Twelve bosons on Haldane's sphere at 2l = 9 with V₀ and V₂ repulsion

N = 12 bosons share the 10 orbitals of one Landau level on a sphere, a finite shell with l = 9/2. That is one flux quantum below the value 2l = N − 2 of the Moore–Read ν = 1 state. With n_m the number of pairs of angular momentum 2l − m (m even), and Haldane's pseudopotentials V_m as coefficients,
H = n₀ + 0.1 n₂.
Bound the ground-state energy E.

Bounds are rounded outwards (lower ones down, upper ones up), and the certificate's constant down. Gaps come from the printed numbers, and the shares of the excess are rounded to sum to 100%.

The 5 numbers n_m ≥ 0 sum to 66. Spread evenly over the pair states they give 24.60, the mean energy of all 293,930 states. The occupations 3000070002 of the L_z orbitals give E ≤ 15.90. An unrestricted condensate (0.1 s) gives E ≤ 17.78. The best vector in 8,150 occupation states (0.4 s) gives E ≤ 12.48. Gaps to the best upper bound are given as shares of the 12.12 gained below that mean.

Minimizing ⟨H⟩ over mean n_m, under conditions that every state obeys, bounds E from below. The rank-k density multipole has the square G_k = 12 + 2 Σ R_k(m) n_m ≥ 0, where the 6j symbol in R_k(m) = 10(−1)^m{9/2 9/2 9−m; 9/2 9/2 k} makes it a polynomial in x = (9 − m)(10 − m)/49.5 − 1: R₁ = x, R₂ = (99 x² + 2 x − 33)/64.
With G₁ alone, the minimum 3.80 has n₂ = 495/13 and n₄ = 363/13, where R₁ ≈ 0.131, −0.394 and G₁ = 0. Dually, with rounded multipliers, every V_m ≥ 0.0749 + 0.1904 R₁, and Σ R_k n_m ≥ −6, so E ≥ 66·0.0749 − 6·0.1904 ≥ 3.80.
With G₁ and G₂ alone, the minimum 8.65 has n₀ = 69/17, n₂ = 781/17 and n₈ = 16, where R₂ ≈ 0.545, −0.485, 0.879 and G₁ = G₂ = 0. Dually, again with rounded multipliers, every V_m ≥ 0.2300 + 0.6456 R₁ + 0.4431 R₂, so E ≥ 66·0.2300 − 6·1.0887 ≥ 8.64.
With G₁, …, G₃ alone, the minimum 10.88 has n₀ ≈ 7.19, n₂ = 627/17, n₆ ≈ 21.32 and n₈ = 0.6, where R₃ ≈ 0.294, −0.261, 0.092, −0.758 and G₁ = G₂ = G₃ = 0.
Each row gives the bound, and the multipole that its minimum violates most, both from unrounded n_m.
conditions | E ≥ | gap | worst multipole | time
G_k, k ≤ 1 | 3.80 | 72% | G₂ = −41 | <1 ms
G_k, k ≤ 2 | 8.65 | 32% | G₃ = −34 | <1 ms
G_k, k ≤ 3 | 10.88 | 13% | all ≥ 0 | <1 ms

A rounded certificate for the full linear program subtracts
0.282 G₁ + 0.213 G₂ + 0.066 G₃
from H, leaving the constant −6.7320 and pair energies ≥ 0.2666. So E ≥ 66·0.2666 − 6.7320 ≥ 10.86. The best trial state's excess of 1.62 over that sits, by unrounded values, in G₃ (40%), G₂ (40%), n₄ (15%) and G₁ (4%), with the other 1% in smaller terms. The unrounded certificate, which isn't printed, proves the stronger 10.88.

In all, 10.88 ≤ E ≤ 12.48, with the lower bound from the unrounded certificate.

The mean n_m at each optimum, and the structure factor from all the unrounded n_m (uncertified):
m | x | spread evenly | linear program | best trial
0 | 0.82 | 22.80 | 7.19 | 9.66
2 | 0.13 | 18.00 | 36.88 | 28.19
4 | −0.39 | 13.20 | 0 | 13.09
6 | −0.76 | 8.40 | 21.32 | 10.53
8 | −0.96 | 3.60 | 0.60 | 4.53
G_k/12 for k = 1, …, 9, linear program: 0, 0, 0, 1.36, 5.31, 2.13, 0.73, 2.82, 2.14.
Best trial: 0.02, 0.25, 0.82, 2.11, 2.76, 2.42, 2.09, 2.13, 2.23.

With the same H and other fluxes:
2l | E ≥ | E ≤
7 | 15.11 | 16.39
8 | 12.83 | 14.29
9 | 10.88 | 12.48
10 | 9.23 | 10.41
The cusp E(8) + E(10) − 2E(9) lies between −2.90 and 2.94, which leaves its sign open.